Quantum Max Cut on a 3-regular graph with 8 vertices and 12 edges

On 8 qubits, hᵢⱼ = (1 − SWAPᵢⱼ)/2 projects on a singlet. Bound the top eigenvalue λ of Σ hᵢⱼ over the 12 edges 1–2, 1–5, 1–6, 2–3, 2–8, 3–4, 3–7, 4–5, 4–8, 5–6, 6–7, 7–8.

Bounds are rounded outwards (lower ones down, upper ones up). Percentages come from the printed bounds, and the share of λ that the matching achieves is rounded down.

Any state's score bounds λ from below. A maximum cut, {1,3,6,8} | {2,4,5,7}, misses 1–6, 4–5, and scores 10/2 as a product state. Singlets on the matching 1–6, 2–8, 3–7, 4–5 leave 1/4 on the other edges, and score 4 + 8/4 = 6.

From above, a star of d edges has Σh ≤ (d+1)/2, so the positive parts of 2⟨h⟩ − 1 form a fractional matching. Its dual, yᵢ + yⱼ ≥ 1 with y = 1/2 on every vertex, gives λ ≤ (12 + 4)/2 = 8.

Squares of Hermitian operators are nonnegative, and expand by h² = h and {hᵢⱼ, hᵢₖ} = (hᵢⱼ + hᵢₖ − hⱼₖ)/2. Images are under the 12 symmetries generated by (4 7)(5 6), (3 8) and (1 5)(2 4).
  (2 − (h₁₂ + h₂₃ + h₂₈))² = 4 − 2(h₁₂ + h₂₃ + h₂₈) − 0.5(h₁₃ + h₁₈ + h₃₈), weight 3, 3 images
  (3 − 2(h₁₅ + h₁₆ + h₅₆))² = 9 − 6(h₁₅ + h₁₆ + h₅₆), weight 1
The weighted sum is ≥ 0, with constant 3×3×4 + 9 = 45. Dropping non-edges, each coefficient of −h should reach 6:
  1–2, 4–5, 6–7: 3×2 = 6
  1–5, 1–6, 5–6: 6
  2–3, 2–8, 3–4, 3–7, 4–8, 7–8: 3×2 = 6
So λ ≤ 45/6 = 7.5.

Diagonalization certifies 6.89564 ≤ λ ≤ 6.89565. Measured from the lower end, the stars are 16% off and these squares 8.8%. At level k of a hierarchy, a semidefinite program finds the best sum of squares of degree-k polynomials in Paulis or swaps:
  Pauli level 1 (7 moments): λ ≤ 9.4270, 37% off
  swap level 1 (37 moments): λ ≤ 7.1048, 3.0% off
  Pauli level 2 (37 moments): λ ≤ 6.9504, 0.79% off
  swap level 1 plus products of two edges (76 moments, 0.1 s): λ ≤ 6.89565, <0.001% off

Uncertified ⟨h⟩ at swap level 1 (in brackets, one of several top eigenstates, symmetrized), for one edge of each symmetry class: 0.66 (0.52) on 1–2, 0.50 (0.50) on 1–5, 0.61 (0.64) on 2–3. The relaxation puts 7.557 on the 21 pairs within {1…7}, where a total spin ≥ 1/2 allows (7 − 1)(7 + 3)/8 = 7.5. That constraint with its symmetry images gives 7.0959, closing 4% of the gap.

Total spin 4 scores 0. For each lower total spin S, the top eigenvalue, and its bound from swap level 1 with ⟨hS²⟩ = S(S+1)⟨h⟩ imposed:
  S = 3, irrep [7,1], dimension 8 − 1 = 7: x/2 ≈ 2.781, where x² − 7x + 8 = 0; bound 2.786
  S = 2, irrep [6,2], dimension 28 − 8 = 20: x/2 ≈ 4.796, where x³ − 20x² + 126x − 251 = 0; bound 5.072
  S = 1, irrep [5,3], dimension 56 − 28 = 28: 6.327; bound 6.542
  S = 0, irrep [4,4], dimension 70 − 56 = 14: x/2 ≈ 6.896, where x² − 23x + 127 = 0; bound 6.980
Only S = 0 has a bound reaching λ.

By the printed squares alone, the matching achieves 6/7.5 ≥ 80.0% of λ.